# Aronszajn's intermediate Hamiltonians, which keep a few squares of a positive perturbation: 4 electrons in 4 orbitals of carbonyl ylide

Carbonyl ylide (C₂H₄O, SMILES C=[O+][CH2-], with its heavy atoms numbered from the left). Bond lengths in Å: C1–O, O–C3 1.28; C3–H7 1.07. We keep 4 electrons in 4 localized RHF/def2-SVP orbitals, and freeze the other 20. Filled in the mean field: 1 = σ(C3–H7), 2 = p(C1) − p(C3). Empty: 3 = π*(C1–O–C3), 4 = σ*(C3–H7). The exchange integrals (pq|pq) listed below are rounded up, to keep the repulsion positive.

H = Σ h_pq E_pq + ½ Σ (pq|rs) (E_pq E_rs − δ_qr E_ps), where E_pq = a†_p↑ a_q↑ + a†_p↓ a_q↓. It is defined by these rounded integrals, in units of 10 millihartree, with h_pq = h_qp and (pq|rs) = (qp|rs) = (rs|pq). Any others are zero.
h11 = −205, h22 = −125, h33 = −112, h44 = −112, h14 = −12, h23 = 25
(11|11) = 71, (11|22) = 33, (11|33) = 33, (11|44) = 65, (22|22) = 37, (22|33) = 38, (22|44) = 32, (33|33) = 45, (33|44) = 33, (44|44) = 64
(12|12) = 3, (13|13) = 2, (14|14) = 16, (23|23) = 14, (24|24) = 2, (34|34) = 2
(11|14) = 1, (11|23) = −13, (22|14) = 6, (33|14) = 7, (44|23) = −13
(12|13) = −2, (12|24) = 1, (12|34) = −1, (13|24) = −1, (13|34) = 1, (14|23) = −4, (24|34) = −1

Proved bounds are rounded outwards, and the gaps between them come from the printed numbers. Means, estimates and other approximate numbers below are rounded one at a time, so a list of them can miss its exact total in the last digit, and one that shows as zero may just be small.

Let E be the lowest energy of 4 electrons in a singlet. The plan is to write H = B + V, where B's spectrum is known and V is positive, and then to keep just enough of V. We use the whole space to decide what to keep. But the proof needs V's action on only a few states, so it also works when there are infinitely many, provided that B has only finitely many levels, and no continuum, below E. Write n1 = E_11, T12 = E_12 + E_21 and so on.

## A trial state

H is small enough to diagonalize numerically, so we use the ground state and its energy to choose a short trial state, allowing up to nine configurations and 30 determinants in all. For an upper bound, mix these configurations, where |2↑↓0⟩ means a†_1↑ a†_1↓ a†_2↑ a†_3↓ acting on the vacuum, and so on:
φ1 = |2200⟩
φ2 = |2020⟩
φ3 = |0202⟩
φ4 = |0022⟩
φ5 = |↑↑↓↓⟩ − 2|↑↓↑↓⟩ + |↑↓↓↑⟩ + |↓↑↑↓⟩ − 2|↓↑↓↑⟩ + |↓↓↑↑⟩
φ6 = |2↑↓0⟩ − |2↓↑0⟩
The determinant |2200⟩ has the energy −2·205 − 2·125 + 71 + 37 + 4·33 − 2·3 = −426. By the Slater–Condon rules, the lower triangle of ⟨φi|H + 426|φj⟩ is
φ1: 0
φ2: 14, 36
φ3: 16, 0, 177
φ4: 0, 16, 14, 215
φ5: −24, −18, −18, −24, 1434
φ6: 2, 2, 0, 0, 6, 58
Take ψ = 100 φ1 − 34 φ2 − 9 φ3 + 3 φ4 + φ5 − 2 φ6. Then ⟨ψ|H + 426|ψ⟩ = −72414 and ⟨ψ|ψ⟩ = 11266, so E ≤ −426 − 72414/11266 ≤ −432.42.

## Choosing the solvable part

Taking V to be the whole repulsion would leave a lowest energy of about −702, which is far too low. So put only the repulsion of the density's fluctuation into V. That is ½ Σ (pq|rs) δE_pq δE_rs, with each δE measured from its mean in φ1, and an exact Cholesky factorization shows that it is a sum of squares. What it leaves of H is
−348 − 43 n1 − 13 n2 − 1.5 n3 + 40 n4 + 0.5 T14 + 0.5 T23
Squaring a_p ± a_q and its adjoint bounds each ±T_pq by n_p + n_q, by 4 − n_p − n_q, and so by 2. Use the first if φ1 has fewer than two electrons in p and q, the second if it has more, and otherwise 2. Putting those squares into V too leaves
B = −350 − 43 n1 − 13 n2 − 1.5 n3 + 40 n4

From here on, measure energies from −426, so that the upper bound from ψ is −6.42. With the occupations written in a row, the lowest of B's 20 singlet levels are
−36 for 2200, −24.5 for 2110, −13 for 2020, 5.5 for 1210, 17 for 2101, 17 for 1120
Each square that we keep will have rank one, so adding it to B can lift only one level past a given energy. So a tight bound needs a square for each level of B below E. If no level lies between E and the energy of ψ, that is three squares.

## Keeping one square

Since V = H − B is positive, the Cauchy–Schwarz inequality gives V ≥ V|ψ⟩⟨ψ|V/⟨ψ|V|ψ⟩. More generally, for several states u,
V ≥ Σ V|u_j⟩ (S⁻¹)_jk ⟨u_k|V, with S_jk = ⟨u_j|V|u_k⟩,
because the difference is (1 − R)† V (1 − R), for R = Σ |u_j⟩ (S⁻¹)_jk ⟨u_k|V. Call B plus the right-hand side H′. It acts on each u just as H does, so it is best to start with a good trial state.
For the normalized ψ, V has a mean of about 25.8, and Vψ has a length of about 30.7, with 82% of its weight on 2200, 14% on 0202 and 2.4% on 0022, leaving out any smaller parts.

The lowest levels of H′ are now about −24.51, −13.66 and −6.48. In its lowest state, the part of V that has been left out has a mean of about 53.58.

## The second square

Let w be the lowest state of H′, normalized, and V′ the part of V that is left out. Adding a state χ to the u raises the energy of w by ⟨χ|V′|w⟩²/⟨χ|V′|χ⟩, but the lowest level can't rise past the present second one. For each new square, we evaluate that formula for every configuration of up to six determinants that the u don't already span. The leading candidates are those in the top three, either by that formula or by their weight in w. Here are the leading candidates out of 20 configurations, with computed values.

|2200⟩: weight 0.001 in w, raises its energy by 0.80, new lowest level −24.37
|2↑↓0⟩ − |2↓↑0⟩: weight 0.999 in w, raises its energy by 53.57, new lowest level −13.67
|2020⟩: weight 0.000 in w, raises its energy by 0.08, new lowest level −24.49
|↑20↓⟩ − |↓20↑⟩: weight 0.000 in w, raises its energy by 0.89, new lowest level −24.02
|0↑↓2⟩ − |0↓↑2⟩: weight 0.000 in w, raises its energy by 3.91, new lowest level −21.76

Take χ1 = |2↑↓0⟩ − |2↓↑0⟩. For the normalized χ1, V has a mean of about 53.5, and Vχ1 has a length of about 56.9, with 89% of its weight on 2110, 7.9% on 0112, 1.5% on 1201 and 1.5% on 1021, leaving out any smaller parts.

The lowest levels of H′ are now about −13.67, −6.48 and 5.50. In its lowest state, the part of V that has been left out has a mean of about 54.21.

## The third square

|2200⟩: weight 0.116 in w, raises its energy by 50.84, new lowest level −6.48
|2020⟩: weight 0.881 in w, raises its energy by 54.20, new lowest level −6.48
|0202⟩: weight 0.000 in w, raises its energy by 0.05, new lowest level −13.64
|0022⟩: weight 0.000 in w, raises its energy by 4.42, new lowest level −10.56

Take χ2 = |2020⟩. For the normalized χ2, V has a mean of about 49.0, and Vχ2 has a length of about 54.1, with 82% of its weight on 2020, 8.7% on 0022, 6.7% on 2200 and 1.8% on 1111, leaving out any smaller parts.

The lowest levels of H′ are now about −6.48, 5.50 and 17.00. In its lowest state, the part of V that has been left out has a mean of about 0.05.
The lowest level is now within about 12% of the upper bound, which is our rule for stopping.

## Proving the bound

Completing squares in two different orders shows that the number of levels of H′ below L is the number of levels of B below L, less the number of negative eigenvalues of the Weinstein–Aronszajn matrix
W_jk = S_jk + ⟨u_j|V (B − L)⁻¹ V|u_k⟩.
Take L = −6.49, which has three levels of B below it. With the states as written, and not normalized, the lower triangle of W is about
ψ: −161
χ1: 15.9, −205
χ2: 141, −20.4, −324
Gaussian elimination in exact arithmetic, on the unrounded matrix, gives pivots of about −161, −203 and −201, of which three are negative. So H′ has no level below L, and E ≥ −426 − 6.49 = −432.49.

## Result

So −432.49 ≤ E ≤ −432.42 is proved for this Hamiltonian. The window is 0.07 wide (about 0.70 millihartree), against the 6.42 by which the upper bound lies below the mean-field determinant. Diagonalizing in floating point gives E ≈ −432.46, which isn't part of the proof.

# The same method for 4 electrons in 4 orbitals of the singlet O[Si]O

The singlet H₂O₂Si (SMILES O[Si]O, with its heavy atoms numbered from the left). Bond lengths in Å: O1–Si, Si–O3 1.63. We keep 4 electrons in 4 localized RHF/cc-pVDZ orbitals, and freeze the other 28. Filled in the mean field: 1 = σ(O1–Si), 2 = sp(Si). Empty: 3 = p(Si), 4 = σ*(O1–Si–O3). The exchange integrals (pq|pq) listed below are rounded up, to keep the repulsion positive.

H = Σ h_pq E_pq + ½ Σ (pq|rs) (E_pq E_rs − δ_qr E_ps), where E_pq = a†_p↑ a_q↑ + a†_p↓ a_q↓. It is defined by these rounded integrals, in units of 10 millihartree, with h_pq = h_qp and (pq|rs) = (qp|rs) = (rs|pq). Any others are zero.
h11 = −247, h22 = −144, h33 = −119, h44 = −101, h12 = −13, h14 = −10, h24 = 6
(11|11) = 86, (11|22) = 29, (11|33) = 34, (11|44) = 45, (22|22) = 45, (22|33) = 36, (22|44) = 31, (33|33) = 37, (33|44) = 34, (44|44) = 42
(12|12) = 1, (13|13) = 1, (14|14) = 7, (23|23) = 7, (24|24) = 3, (34|34) = 4
(11|12) = 1, (11|14) = 13, (11|24) = −4, (22|14) = −2, (22|24) = 2, (33|12) = 1, (33|14) = −1, (33|24) = −2, (44|12) = 1, (44|14) = 1, (44|24) = −3
(12|14) = −1, (12|24) = −1, (23|34) = −3

Let E be the lowest energy of 4 electrons in a singlet.

## A trial state

H is small enough to diagonalize numerically, so we use the ground state and its energy to choose a short trial state, allowing up to nine configurations and 30 determinants in all. For an upper bound, mix these configurations, where |2↑0↓⟩ means a†_1↑ a†_1↓ a†_2↑ a†_4↓ acting on the vacuum, and so on:
φ1 = |2200⟩
φ2 = |2020⟩
φ3 = |0202⟩
φ4 = |2↑0↓⟩ − |2↓0↑⟩
φ5 = |2002⟩
φ6 = |↑↓20⟩ − |↓↑20⟩
The determinant |2200⟩ has the energy −2·247 − 2·144 + 86 + 45 + 4·29 − 2·1 = −537. By the Slater–Condon rules, the lower triangle of ⟨φi|H + 537|φj⟩ is
φ1: 0
φ2: 7, 62
φ3: 7, 0, 252
φ4: 2, −6, 2, 116
φ5: 3, 4, 1, −8, 135
φ6: 0, −20, 0, 0, 0, 214
Take ψ = 100 φ1 − 12 φ2 − 3 φ3 − 2 φ4 − 2 φ5 − φ6. Then ⟨ψ|H + 537|ψ⟩ = −11190 and ⟨ψ|ψ⟩ = 10167, so E ≤ −537 − 11190/10167 ≤ −538.10.

## Choosing the solvable part

Taking V to be the whole repulsion would leave a lowest energy of about −786, which is far too low. So put only the repulsion of the density's fluctuation into V. That is ½ Σ (pq|rs) δE_pq δE_rs, with each δE measured from its mean in φ1, and an exact Cholesky factorization shows that it is a sum of squares. What it leaves of H is
−378 − 64.5 n1 − 24 n2 − 3.5 n3 + 23 n4 − 11.5 T12 + 5.5 T14 + 4.5 T24
Squaring a_p ± a_q and its adjoint bounds each ±T_pq by n_p + n_q, by 4 − n_p − n_q, and so by 2. Use the first if φ1 has fewer than two electrons in p and q, the second if it has more, and otherwise 2. Putting those squares into V too leaves
B = −444 − 53 n1 − 12.5 n2 − 3.5 n3 + 23 n4

From here on, measure energies from −537, so that the upper bound from ψ is −1.10. With the occupations written in a row, the lowest of B's 20 singlet levels are
−38 for 2200, −29 for 2110, −20 for 2020, −2.5 for 2101, 6.5 for 2011, 11.5 for 1210, 20.5 for 1120
Each square that we keep will have rank one, so adding it to B can lift only one level past a given energy. So a tight bound needs a square for each level of B below E. If no level lies between E and the energy of ψ, that is four squares.

## Keeping one square

For the normalized ψ, V has a mean of about 36.4, and Vψ has a length of about 36.8, with 99% of its weight on 2200, leaving out any smaller parts.

The lowest levels of H′ are now about −29.00, −20.17 and −2.55. In its lowest state, the part of V that has been left out has a mean of about 62.00.

## The second square

Here are the leading candidates out of 20 configurations, with computed values.

|2200⟩: weight 0.000 in w, raises its energy by 0.00, new lowest level −29.00
|2↑↓0⟩ − |2↓↑0⟩: weight 1.000 in w, raises its energy by 62.00, new lowest level −20.17
|2↑0↓⟩ − |2↓0↑⟩: weight 0.000 in w, raises its energy by 0.00, new lowest level −29.00
|20↑↓⟩ − |20↓↑⟩: weight 0.000 in w, raises its energy by 0.40, new lowest level −28.89
|↑2↓0⟩ − |↓2↑0⟩: weight 0.000 in w, raises its energy by 1.65, new lowest level −28.43

Take χ1 = |2↑↓0⟩ − |2↓↑0⟩. For the normalized χ1, V has a mean of about 62.0, and Vχ1 has a length of about 63.7, with 95% of its weight on 2110 and 3.0% on 1210, leaving out any smaller parts.

The lowest levels of H′ are now about −20.17, −2.55 and −1.06. In its lowest state, the part of V that has been left out has a mean of about 82.94.

## The third square

|2200⟩: weight 0.019 in w, raises its energy by 69.31, new lowest level −2.90
|2020⟩: weight 0.981 in w, raises its energy by 82.94, new lowest level −2.60
|↑↓20⟩ − |↓↑20⟩: weight 0.000 in w, raises its energy by 2.30, new lowest level −19.46
|0202⟩: weight 0.000 in w, raises its energy by 0.00, new lowest level −20.17

Take χ2 = |2020⟩. For the normalized χ2, V has a mean of about 82.0, and Vχ2 has a length of about 84.0, with 95% of its weight on 2020 and 2.8% on 1120, leaving out any smaller parts.

The lowest levels of H′ are now about −2.60, −1.08 and 5.30. In its lowest state, the part of V that has been left out has a mean of about 57.70.

## The fourth square

|2200⟩: weight 0.027 in w, raises its energy by 11.17, new lowest level −1.18
|2↑0↓⟩ − |2↓0↑⟩: weight 0.966 in w, raises its energy by 57.69, new lowest level −1.14
|↑20↓⟩ − |↓20↑⟩: weight 0.000 in w, raises its energy by 1.54, new lowest level −2.09
|↑↓20⟩ − |↓↑20⟩: weight 0.000 in w, raises its energy by 0.00, new lowest level −2.60

Take χ3 = |2↑0↓⟩ − |2↓0↑⟩. For the normalized χ3, V has a mean of about 60.5, and Vχ3 has a length of about 62.1, with 95% of its weight on 2101 and 3.1% on 1201, leaving out any smaller parts.

The lowest levels of H′ are now about −1.14, 5.30 and 9.16. In its lowest state, the part of V that has been left out has a mean of about 0.07.
The lowest level is now within about 12% of the upper bound, which is our rule for stopping.

## Proving the bound

Take L = −1.15, which has four levels of B below it. With the states as written, and not normalized, the lower triangle of W is about
ψ: −932
χ1: 0, −123
χ2: 231, 0, −279
χ3: −2046, 0, 288, −5295
Gaussian elimination in exact arithmetic, on the unrounded matrix, gives pivots of about −932, −123, −222 and −589, of which four are negative. So H′ has no level below L, and E ≥ −537 − 1.15 = −538.15.

## Result

So −538.15 ≤ E ≤ −538.10 is proved for this Hamiltonian. The window is 0.05 wide (about 0.50 millihartree), against the 1.1 by which the upper bound lies below the mean-field determinant. Diagonalizing in floating point gives E ≈ −538.12, which isn't part of the proof.

# The same method for 3 electrons in 4 orbitals of the radical [BH]C

The radical CH₄B (SMILES [BH]C). Bond lengths in Å: B–H3 1.17. We keep 3 electrons in 4 localized ROHF/cc-pVDZ orbitals of the doublet, and freeze the other 12. Filled in the mean field: 1 = σ(B–H3). Half filled: 2 = sp(B). Empty: 3 = p(B), 4 = σ*(B–H3). The exchange integrals (pq|pq) listed below are rounded up, to keep the repulsion positive.

H = Σ h_pq E_pq + ½ Σ (pq|rs) (E_pq E_rs − δ_qr E_ps), where E_pq = a†_p↑ a_q↑ + a†_p↓ a_q↓. It is defined by these rounded integrals, in units of 5 millihartree, with h_pq = h_qp and (pq|rs) = (qp|rs) = (rs|pq). Any others are zero.
h11 = −318, h22 = −210, h33 = −205, h44 = −147, h12 = −1, h14 = −4, h24 = −12
(11|11) = 127, (11|22) = 75, (11|33) = 83, (11|44) = 117, (22|22) = 98, (22|33) = 84, (22|44) = 78, (33|33) = 96, (33|44) = 85, (44|44) = 117
(12|12) = 7, (13|13) = 8, (14|14) = 26, (23|23) = 8, (24|24) = 7, (34|34) = 6
(11|12) = −7, (11|14) = −8, (11|24) = 9, (22|12) = 7, (22|14) = 12, (22|24) = −1, (33|12) = 3, (33|14) = 15, (33|24) = −1, (44|12) = −6, (44|14) = −7, (44|24) = 6
(12|14) = 6, (12|24) = 1, (13|23) = 4, (13|34) = 6, (14|24) = −5, (23|34) = 2

Let E be the lowest energy of 3 electrons in a doublet.

## A trial state

H is small enough to diagonalize numerically, so we use the ground state and its energy to choose a short trial state, allowing up to nine configurations and 30 determinants in all. For an upper bound, mix these configurations, where |2↑00⟩ means a†_1↑ a†_1↓ a†_2↑ acting on the vacuum, and so on:
φ1 = |2↑00⟩
φ2 = |0↑02⟩
φ3 = |0↑20⟩
φ4 = |020↑⟩
φ5 = |↑020⟩
φ6 = |↑002⟩
The determinant |2↑00⟩ has the energy −2·318 − 210 + 127 + 2·75 − 7 = −576. By the Slater–Condon rules, the lower triangle of ⟨φi|H + 576|φj⟩ is
φ1: 0
φ2: 26, 338
φ3: 8, 6, 212
φ4: −6, 7, −2, 256
φ5: −4, 0, 1, 0, 102
φ6: 5, −8, 0, −1, 6, 289
Take ψ = 200 φ1 − 15 φ2 − 7 φ3 + 5 φ4 + 8 φ5 − 4 φ6. Then ⟨ψ|H + 576|ψ⟩ = −108276 and ⟨ψ|ψ⟩ = 40379, so E ≤ −576 − 108276/40379 ≤ −578.68.

## Choosing the solvable part

Taking V to be the whole repulsion would leave a lowest energy of about −848, which is far too low. So put only the repulsion of the density's fluctuation into V. That is ½ Σ (pq|rs) δE_pq δE_rs, with each δE measured from its mean in φ1, and an exact Cholesky factorization shows that it is a sum of squares. What it leaves of H is
−453 − 73 n1 − 22 n2 − 14 n3 + 87 n4 − 7.5 T12 − 4 T14 − 1.5 T24
Squaring a_p ± a_q and its adjoint bounds each ±T_pq by n_p + n_q, by 4 − n_p − n_q, and so by 2. Use the first if φ1 has fewer than two electrons in p and q, the second if it has more, and otherwise 2. Putting those squares into V too leaves
B = −491 − 65.5 n1 − 16 n2 − 14 n3 + 85.5 n4

From here on, measure energies from −576, so that the upper bound from ψ is −2.68. With the occupations written in a row, the lowest of B's 20 doublet levels are
−62 for 2100, −60 for 2010, −12.5 for 1200, −10.5 for 1110 (two states), −8.5 for 1020, 39 for 0210, 39.5 for 2001, 41 for 0120
Each square that we keep will have rank one, so adding it to B can lift only one level past a given energy. So a tight bound needs a square for each level of B below E. If no level lies between E and the energy of ψ, that is six squares.

## Keeping one square

For the normalized ψ, V has a mean of about 57.2, and Vψ has a length of about 62.3, with 90% of its weight on 2100 and 9.0% on 0102, leaving out any smaller parts.

The lowest levels of H′ are now about −60.00, −12.67 and −10.50. In its lowest state, the part of V that has been left out has a mean of about 80.00.

## The second square

Here are the leading candidates out of 20 configurations, with computed values.

|2↑00⟩: weight 0.000 in w, raises its energy by 0.00, new lowest level −60.00
|20↑0⟩: weight 1.000 in w, raises its energy by 80.00, new lowest level −12.88
|200↑⟩: weight 0.000 in w, raises its energy by 0.00, new lowest level −60.00
|↑↓↑0⟩ − |↓↑↑0⟩: weight 0.000 in w, raises its energy by 1.04, new lowest level −59.65
|00↑2⟩: weight 0.000 in w, raises its energy by 5.83, new lowest level −55.87

Take χ1 = |20↑0⟩. For the normalized χ1, V has a mean of about 80.0, and Vχ1 has a length of about 85.9, with 87% of its weight on 2010, 9.2% on 0012 and 1.7% on 1110, leaving out any smaller parts.

The lowest levels of H′ are now about −12.88, −12.67 and −10.50. In its lowest state, the part of V that has been left out has a mean of about 81.24.

## The third square

|↑↓↑0⟩ − |↓↑↑0⟩: weight 0.707 in w, raises its energy by 64.72, new lowest level −12.67
2|↑↑↓0⟩ − |↑↓↑0⟩ − |↓↑↑0⟩: weight 0.173 in w, raises its energy by 15.93, new lowest level −12.67
|02↑0⟩: weight 0.001 in w, raises its energy by 0.27, new lowest level −12.82
2|0↑↑↓⟩ − |0↑↓↑⟩ − |0↓↑↑⟩: weight 0.000 in w, raises its energy by 5.35, new lowest level −12.67

Take χ2 = |↑↓↑0⟩ − |↓↑↑0⟩. For the normalized χ2, V has a mean of about 94.5, and Vχ2 has a length of about 98.2, with 93% of its weight on 1110 and 4.9% on 0111, leaving out any smaller parts.

The lowest levels of H′ are now about −12.67, −11.05 and −8.51. In its lowest state, the part of V that has been left out has a mean of about 89.93.

## The fourth square

|2↑00⟩: weight 0.020 in w, raises its energy by 0.30, new lowest level −12.62
|↑200⟩: weight 0.980 in w, raises its energy by 89.91, new lowest level −11.05
|↑↓0↑⟩ − |↓↑0↑⟩: weight 0.000 in w, raises its energy by 1.77, new lowest level −11.71
|020↑⟩: weight 0.000 in w, raises its energy by 3.08, new lowest level −11.05
|0↑02⟩: weight 0.000 in w, raises its energy by 0.20, new lowest level −12.52

Take χ3 = |↑200⟩. For the normalized χ3, V has a mean of about 91.5, and Vχ3 has a length of about 95.1, with 93% of its weight on 1200, 4.0% on 0201 and 1.7% on 1101, leaving out any smaller parts.

The lowest levels of H′ are now about −11.05, −8.53 and −2.76. In its lowest state, the part of V that has been left out has a mean of about 92.58.

## The fifth square

2|↑↑↓0⟩ − |↑↓↑0⟩ − |↓↑↑0⟩: weight 0.967 in w, raises its energy by 92.52, new lowest level −8.53
|02↑0⟩: weight 0.000 in w, raises its energy by 0.04, new lowest level −11.05
|0↑↓↑⟩ − |0↓↑↑⟩: weight 0.000 in w, raises its energy by 2.83, new lowest level −9.52
2|0↑↑↓⟩ − |0↑↓↑⟩ − |0↓↑↑⟩: weight 0.000 in w, raises its energy by 2.56, new lowest level −9.67
|00↑2⟩: weight 0.000 in w, raises its energy by 0.00, new lowest level −11.05

Take χ4 = 2|↑↑↓0⟩ − |↑↓↑0⟩ − |↓↑↑0⟩. For the normalized χ4, V has a mean of about 96.5, and Vχ4 has a length of about 100.5, with 92% of its weight on 1110 and 6.5% on 0111, leaving out any smaller parts.

The lowest levels of H′ are now about −8.53, −2.76 and 11.45. In its lowest state, the part of V that has been left out has a mean of about 109.04.

## The sixth square

|2↑00⟩: weight 0.001 in w, raises its energy by 18.27, new lowest level −2.77
|↑020⟩: weight 0.991 in w, raises its energy by 109.04, new lowest level −2.76
|0↑02⟩: weight 0.000 in w, raises its energy by 0.00, new lowest level −8.53
|002↑⟩: weight 0.000 in w, raises its energy by 2.92, new lowest level −7.05

Take χ5 = |↑020⟩. For the normalized χ5, V has a mean of about 110.5, and Vχ5 has a length of about 113.0, with 96% of its weight on 1020 and 3.1% on 0021, leaving out any smaller parts.

The lowest levels of H′ are now about −2.76, 11.45 and 39.25. In its lowest state, the part of V that has been left out has a mean of about 0.05.
The lowest level is now within about 12% of the upper bound, which is our rule for stopping.

## Proving the bound

Take L = −2.77, which has six levels of B below it. With the states as written, and not normalized, the lower triangle of W is about
ψ: −9418
χ1: 0, −42.6
χ2: 0, 180, −2113
χ3: −2636, 0, 0, −775
χ4: 0, 159, 7.38, 0, −6616
χ5: −324, 0, 0, −221, 0, −2023
Gaussian elimination in exact arithmetic, on the unrounded matrix, gives pivots of about −9418, −43, −1353, −37, −5680 and −1552, of which six are negative. So H′ has no level below L, and E ≥ −576 − 2.77 = −578.77.

## Result

So −578.77 ≤ E ≤ −578.68 is proved for this Hamiltonian. The window is 0.09 wide (about 0.45 millihartree), against the 2.68 by which the upper bound lies below the mean-field determinant. Diagonalizing in floating point gives E ≈ −578.74, which isn't part of the proof.